OHe⁹⁺ at a bond length of 0.3: from a local energy fitted at a few configurations to a proof

An electron moves around two fixed nuclei on the z axis: A, of charge 8, at z = −0.15, and B, of charge 2, at z = 0.15. Its distances are a from A and b from B. E is the ground-state energy. In atomic units, without the constant Coulomb energy between A and B,
  H = −∇²/2 + V, with V = −8/a − 2/b.
A large variational calculation gives E ≈ −38.6912 (computed), and the continuum starts at 0. The task is to prove a lower bound without a basis set.

The configurations are |a − b| ≤ 0.3 ≤ a + b. Let c = (a² + b² − 0.09)/(2ab), the cosine of the angle between the directions to A and B. The lowest state is unique and has no nodes, so it is a function of a and b. With Δ = ∇²,
  |∇a|² = 1, |∇b|² = 1, ∇a·∇b = c, Δa = 2/a, Δb = 2/b.

The local energy of φ = exp(−S) is
  W = Hφ/φ = V + ΔS/2 − |∇S|²/2.
For any state ψ of this form, integration by parts gives ⟨ψ|H − W|ψ⟩ = ∫|∇ψ − ψ∇φ/φ|²/2 ≥ 0, so E ≥ inf W (Barta's inequality). Here S must be finite inside the region. It may have cusps, but no kink across a surface, which would add a delta function to W. It is easy to choose the coefficients that maximize the lowest W on a sample of configurations, but that proves nothing, since the optimum tends to push W down wherever it is not sampled. So minimize W numerically to find a counterexample, a simple configuration where W is lower, add it to the sample, and optimize again. The coefficients are rounded one at a time, optimizing the rest again. Rounding can lower W a little. The final bound is a round number just below inf W, and its gap to E comes from the printed numbers. Where W can diverge, the constraint is that its leading coefficient is not negative. Limits are for ε → 0⁺.

Take S = αa + βb + γ(a − b)² + δ(a − b)³, for which
  W = (α − 8)/a + 2γ(a − b)/a + 3δ(a − b)²/a + (β − 2)/b − 2γ(a − b)/b − 3δ(a − b)²/b + 2γ + 6δ(a − b) − 2γc − 6δc(a − b) − (α + 2γ(a − b) + 3δ(a − b)²)²/2 − (β − 2γ(a − b) − 3δ(a − b)²)²/2 − c(α + 2γ(a − b) + 3δ(a − b)²)(β − 2γ(a − b) − 3δ(a − b)²).
The last two terms of S were picked by scanning about 45 simple ones, with constants sized from the variational wave function. That scan already optimized S over all configurations, and proved E ≥ −39.23 with
  S = 7.51a + 0.93b − 1.4(a − b)² − 1.1(a − b)³.
Here the coefficients are found again from a sample, and the known optimum's gap to E sets how finely to round, and when to stop.

Begin with a sample of typical configurations, drawn at random from the variational wave function and moved to the nearest points of a coarse grid:
  a = 0.075, b = 0.325 (on the side of A): W ≈ −112.8 + 13.33α + 3.077β − 4γ + 1.077δ − (0.7071α + 0.3082β − 0.1994γ + 0.07479δ)² − (0.6364β + 0.3182γ − 0.1193δ)²
  a = 0.25, b = 0.45 (on the side of A): W ≈ −36.44 + 4α + 2.222β − 0.2667γ − 0.05333δ − (0.7071α + 0.55β − 0.06285γ + 0.01886δ)² − (0.4444β + 0.1778γ − 0.05333δ)²
  a = 0.1, b = 0.3 (on the side of A): W = −α²/2 − αβ/6 + αγ/3 − αδ/10 − β²/2 − βγ/3 + βδ/10 − 2γ²/15 + 2γδ/25 − 3δ²/250 + 10α + 10β/3 − γ − δ/5 − 260/3
  a = 0.17, b = 0.17 (in the midplane): W ≈ −58.8 + 5.88α + 5.88β + 3.11γ − (0.707α − 0.394β)² − (0.587β)²
  a = 0.2, b = 0.2 (in the midplane): W = −α²/2 + αβ/8 − β²/2 + 5α + 5β + 9γ/4 − 50

Round 1. The best coefficients for the sample are about δ = 4.4, γ = 2.2, β = −0.004 and α = 8.464, and the lowest W in it is then −38.58. That is above the computed E, so W must be lower somewhere else.
A counterexample is a = 0.3 + ε, b = ε (at B), where
  εW → β − 0.6γ − 0.27δ − 2.
With these coefficients that is −4.5, so W → −∞. Add it to the sample.

Round 2. The best coefficients for the sample are about δ = −1.2, γ = −1.3, β = 0.904 and α = 7.594, and the lowest W in it is then −38.82.
A counterexample is a = 0.32, b = 0.02 (on the axis, on the side of B), where
  W = −α²/2 − αβ − β²/2 + 25α/8 + 50β − 225γ/8 − 405δ/32 − 125.
With these coefficients that is −40.43. Add it to the sample.

Round 3. The best coefficients for the sample are about δ = −1.3, γ = −1.31, β = 0.91 and α = 7.595, and the lowest W in it is then −38.83.
A counterexample is a = 0.05, b = 0.35 (on the axis, on the side of A), where
  W = −α²/2 − αβ − β²/2 + 20α + 20β/7 − 72γ/7 + 162δ/35 − 1160/7.
With these coefficients that is −39.92. Add it to the sample.

Round 4. The best coefficients for the sample are about δ = −1.16, γ = −1.36, β = 0.915 and α = 7.59, and the lowest W in it is then −38.89.
A counterexample is a = 0.4, b = 0.1 (on the axis, on the side of B), where
  W = −α²/2 − αβ − β²/2 + 5α/2 + 10β − 9γ/2 − 81δ/40 − 40.
With these coefficients that is −39.57. Add it to the sample.

Round 5. The best coefficients for the sample are about δ = −1.26, γ = −1.431, β = 0.935 and α = 7.571, and the lowest W in it is then −38.91.
A counterexample is a = 0.1, b = 0.4 (on the axis, on the side of A), where
  W = −α²/2 − αβ − β²/2 + 10α + 5β/2 − 9γ/2 + 81δ/40 − 85.
With these coefficients that is −39.24. Add it to the sample.

Round 6. The best coefficients for the sample are about δ = −1.2, γ = −1.46, β = 0.937 and α = 7.58, and the lowest W in it is then −38.99.
A counterexample is a = 0.2, b = 0.3 (on the side of A), where
  W ≈ −46.67 + 5α + 3.333β + γ − 0.35δ − (0.7071α + 0.2357β − 0.09428γ + 0.01414δ)² − (0.6667β + 0.1333γ − 0.02δ)².
With these coefficients that is −39.40. Add it to the sample.

Round 7. The best coefficients for the sample are about δ = −1.2, γ = −1.4, β = 0.87 and α = 7.525, and the lowest W in it is then −39.12.
A counterexample is a = 0.15, b = 0.25 (on the side of A), where
  W ≈ −61.333 + 6.6667α + 4β + 1.6γ − 0.56δ − (0.70711α − 0.04714β − 0.15085γ + 0.022627δ)² − (0.70553β + 0.14111γ − 0.021166δ)².
With these coefficients that is −39.31. Add it to the sample.

Round 8. The best coefficients for the sample are about δ = −1.1, γ = −1.4, β = 0.933 and α = 7.515, and the lowest W in it is then −39.13.
A counterexample is a = 0.15, b = 0.3 (on the side of A), where
  W ≈ −60 + 6.667α + 3.333β + 0.5γ − 0.45δ − (0.7071α + 0.1768β − 0.1591γ + 0.0358δ)² − (0.6847β + 0.2054γ − 0.04621δ)².
With these coefficients that is −39.22. Add it to the sample.

Round 9. The best coefficients for the sample are about δ = −1.22, γ = −1.39, β = 0.9 and α = 7.552, and the lowest W in it is then −39.17.
A counterexample is a = 0.07, b = 0.37 (on the axis, on the side of A), where
  W = −α²/2 − αβ − β²/2 + 100α/7 + 100β/37 − 1800γ/259 + 810δ/259 − 31000/259.
With these coefficients that is −39.25. Add it to the sample.

Round 10. The best coefficients for the sample are about δ = −1.2, γ = −1.39, β = 0.9 and α = 7.55, and the lowest W in it is then −39.20.
No configuration is much lower now. With S = 7.55a + 0.9b − 1.39(a − b)² − 1.2(a − b)³, the inequality W ≥ −39.24, with its denominators cleared, was verified rigorously for all configurations by Bernstein subdivision. That proves E ≥ −39.24, which leaves a gap of 0.55 to the computed E. This bound is worse than the −39.23 that the scan had already proved. Without rounding, the lowest W in the sample could reach −39.19 (computed). So no coefficients can give more than about that, and the rest of the gap needs more terms.